Γ₈⊗(e + t₂) Jahn–Teller model with anharmonicity: bounds on ⟨N⟩

An electronic quartet is coupled to five degenerate vibrations aᵢ through Hermitian 4×4 matrices with ΓᵢΓₖ + ΓₖΓᵢ = 2δᵢₖ. Their number of quanta, N = Σaᵢ†aᵢ, has no cut-off, and in units of one quantum
H = N + 0.02N(N − 1) + 0.8ΣᵢΓᵢ(aᵢ + aᵢ†).
Enclose ⟨N⟩ in the lowest of the states that H connects to a state with no quanta.

Bounds are rounded outwards (lower ones down, upper ones up), and pivots are rounded down. Widths come from the printed numbers.

With A = ΣΓᵢaᵢ, anticommutation gives AA† + A†A = 2N + 5. So repeated A† generates a chain from N = 0, along which A†A takes the values 0, 5, 2, 7, 4, …. In this chain d(n) = ⟨n|H|n⟩ and β(n) = ⟨n−1|H|n⟩², counting sites from 0.
d(2j) = 2j + 0.02(2j)(2j−1) = 0.08j² + 1.96j, β(2j) = 0.64(2j).
d(2j+1) = (2j+1) + 0.02(2j+1)(2j) = 0.08j² + 2.04j + 1, β(2j+1) = 0.64(2j+5).
Thus d = 0, 1, 2.04, 3.12, 4.24, 5.4, 6.6, 7.84, … and β = 0, 3.2, 1.28, 4.48, 2.56, 5.76, 3.84, 7.04, ….

The lowest state is a trial state for H + εN, whose lowest level therefore obeys E(ε) ≤ E(0) + ε⟨N⟩. So E(0) is needed from above, and E(±ε) from below. The state ψ = (100, −87, 39, −20, 6, −2) has Σψ² = 19530 and Σdψ² = 7569 + 3102.84 + 1248 + 152.64 + 21.6 = 12094.08, and the links subtract 2(8700√3.2 + 3393√1.28 + 780√4.48 + 120√2.56 + 12√5.76) ≥ 42547, so ⟨H⟩ ≤ (12094.08 − 42547)/19530 ≤ −1.5592. Its own value of N, (7569 + 3042 + 1200 + 144 + 20)/19530 ≈ 0.613, is no bound.

For ε = 0.05, d(2j) = 0.08j² + 2.06j and d(2j+1) = 0.08j² + 2.14j + 1.05. For any weight q > 0, a link can lower the energy by at most qψ(n)² + (β/q)ψ(n−1)², by a completed square. So H ≥ diag R, with R(n) = d(n) − q(n) − β(n+1)/q(n+1) and q(0) = 0. The weights q(2j) = 2j and q(2j+1) = 0.5(2j+5) give
R(2j) = 0.08j² + 2.06j − 2j − 1.28 = 0.08j² + 0.06j − 1.28,
R(2j+1) = 0.08j² + 2.14j + 1.05 − 0.5(2j+5) − 0.64 = 0.08j² + 1.14j − 2.09.
Beyond site 5, R(n) ≥ R(6) = −0.38 ≥ x = −1.5296, so there the pivots of H − x, eliminated inwards by p(n) = d(n) − x − β(n+1)/p(n+1), are at least q(n). From q(6) = 6, rounding down:
p(5): 7.1796 − 3.84/6 → 6.5396
p(4): 5.9696 − 5.76/6.5396 → 5.0888
p(3): 4.7996 − 2.56/5.0888 → 4.2965
p(2): 3.6696 − 4.48/4.2965 → 2.6268
p(1): 2.5796 − 1.28/2.6268 → 2.0923
p(0): 1.5296 − 3.2/2.0923 → 0.0001
All are positive, so E(0.05) ≥ −1.5296.

For ε = −0.05, d(2j) = 0.08j² + 1.86j and d(2j+1) = 0.08j² + 1.94j + 0.95. The same q gives R(2j) = 0.08j² − 0.14j − 1.28 and R(2j+1) = 0.08j² + 0.94j − 2.19. Beyond site 5, R(n) ≥ R(6) = −0.98 ≥ x = −1.5912, and from q(6) = 6:
p(5): 6.7412 − 3.84/6 → 6.1012
p(4): 5.6312 − 5.76/6.1012 → 4.6871
p(3): 4.5612 − 2.56/4.6871 → 4.015
p(2): 3.5312 − 4.48/4.015 → 2.4153
p(1): 2.5412 − 1.28/2.4153 → 2.0112
p(0): 1.5912 − 3.2/2.0112 → 0.0001
So E(−0.05) ≥ −1.5912.

Hence ⟨N⟩ ≥ (−1.5296 + 1.5592)/0.05 = 0.592 and ⟨N⟩ ≤ (−1.5592 + 1.5912)/0.05 = 0.64. With more digits in the energies, and ⟨N⟩ ≈ 0.616 as the scale:
last site kept | ε | lower | upper | width/⟨N⟩
2 | ±0.1 | −0.23 | 1.40 | 2.6
2 | ±0.01 | −7.4 | 8.5 | 26
2 | ±0.001 | −79 | 80 | 258
5 | ±0.1 | 0.585 | 0.652 | 0.11
5 | ±0.01 | 0.594 | 0.637 | 0.070
5 | ±0.001 | 0.43 | 0.80 | 0.60
10 | ±0.1 | 0.586 | 0.650 | 0.10
10 | ±0.01 | 0.6124 | 0.6187 | 0.010
10 | ±0.001 | 0.61524 | 0.61587 | 0.0010

The curvature −E″(0) ≈ 0.62 adds about 0.62|ε| to the width at small ε, while errors in the energies are divided by |ε|. From the row with last site 10 and ε = ±0.001, 0.61524 ≤ ⟨N⟩ ≤ 0.61587.